A two-electron ZnO quantum dot in a magnetic field

Two electrons move in a continuous plane with ħω₀ = 3 meV of parabolic confinement and a perpendicular field of 10 T. ZnO is modelled by one band with m* = 0.3, dielectric constant 8.5 and |g*| = 2, taking 1 hartree = 27211.4 meV and μ_B = 0.057884 meV/T as exact. Is the ground state a singlet or a triplet?

Bounds on ε, on energies and on the fields at which levels change order are rounded outwards (lower ones down, upper ones up). Percentages come from the printed bounds.

In meV, ½ħω_c = 0.057884 × 10/0.3 = 1.929467, ħω = √(3² + 1.929467²) = 3.566909, and the effective hartree is 27211.4 × 0.3/8.5² = 112.9885. So the relative motion is p² + r²/4 + λ/r with λ = √(112.9885/3.566909) = 5.628221. If λ/r raises its lowest level of angular momentum m by ε, the energy is 3.566909(2 + m + ε) − 1.929467m, less 2 × 0.057884 × 10 = 1.15768 for the triplets of odd m. Only m ≥ 0 can win.

In the free state, Bazley gives ε ≥ min(λ/⟨r⟩, 2), and first order ε ≤ λ⟨r⟩/(2m + 1). The tangent 1/r ≥ 3/2a − r²/2a³ leaves an oscillator.
m | ⟨r⟩ | Bazley | a | tangent | first order
0 | √(π/2) | 2.000 | 2.4 | 3.5176 + 1(√0.1857 − 1), so 2.948 | 7.054
1 | (3/2)√(π/2) | 2.000 | 2.6 | 3.2471 + 2(√0.3596 − 1), so 2.446 | 3.527
2 | (15/8)√(π/2) | 2.000 | 2.9 | 2.9111 + 3(√0.5385 − 1), so 2.112 | 2.646
3 | (35/16)√(π/2) | 2.000 | 3.2 | 2.6382 + 4(√0.6565 − 1), so 1.879 | 2.205

Now let f be that state times n powers of r. Rayleigh–Ritz gives upper bounds, and the inner projection λ/r ≥ λ|g⟩⟨g|r|g⟩⁻¹⟨g|, on the functions g = (free Hamiltonian − energy)f, gives lower ones.
m | at λ = 0 | simple bounds | n = 8
0 | 7.134 | [17.649, 32.295] | [20.04387, 20.04388]
1 | 7.614 | [16.338, 20.195] | [17.72522, 17.72523]
2 | 10.409 | [17.942, 19.847] | [18.82799, 18.82800]
3 | 10.888 | [18.022, 18.754] | [18.20616, 18.20617]
The tangent at a = 3.4 puts m = 4 above 18.613 even with the Zeeman term, and rises by about 1.1 for each further m. So the ground state is the m = 1 triplet, with the m = 2 singlet 1.10276 to 1.10278 meV higher. Of the listed m, the simple bounds would leave m = 0, 1, 2 and 3 open.

The first five m have these energies at other fields, where a higher m may lie lower.
B (T) | ħω | λ | m = 0 | m = 1 | m = 2 | m = 3 | m = 4
0 | √(9 + 0²) = 3.000 | 6.137 | [17.532, 17.533] | [18.141, 18.142] | [19.654, 19.655] | [21.672, 21.673] | [23.974, 23.975]
2.5 | √(9 + 0.48237²) = 3.0385 | 6.098 | [17.705, 17.706] | [17.553, 17.554] | [18.898, 18.899] | [20.173, 20.174] | [22.316, 22.317]
5 | √(9 + 0.9647²) = 3.151 | 5.988 | [18.211, 18.212] | [17.318, 17.319] | [18.540, 18.541] | [19.133, 19.134] | [21.179, 21.180]
15 | √(9 + 2.8942²) = 4.1685 | 5.206 | [22.625, 22.626] | [18.942, 18.943] | [20.054, 20.055] | [18.373, 18.374] | [20.531, 20.532]
20 | √(9 + 3.859²) = 4.888 | 4.808 | [25.621, 25.622] | [20.620, 20.621] | [21.833, 21.834] | [19.196, 19.197] | [21.602, 21.603]
30 | √(9 + 5.7884²) = 6.5196 | 4.163 | [32.136, 32.137] | [24.600, 24.601] | [26.187, 26.188] | [21.826, 21.827] | [24.919, 24.920]

These selected pairs of levels provably change order:
m | n | between (T) | width/upper end | time
0 and 1 | 2 | not resolved | – | –
0 and 1 | 3 | 1.73 and 2.04 | 15% | 0.31 s
0 and 1 | 4 | 1.9918 and 1.9960 | 0.21% | 0.25 s
0 and 1 | 6 | 1.99409 and 1.99410 | 0.00050% | 0.17 s
1 and 3 | 8 | 12.15139 and 12.15140 | 8.2×10⁻⁵% | 0.25 s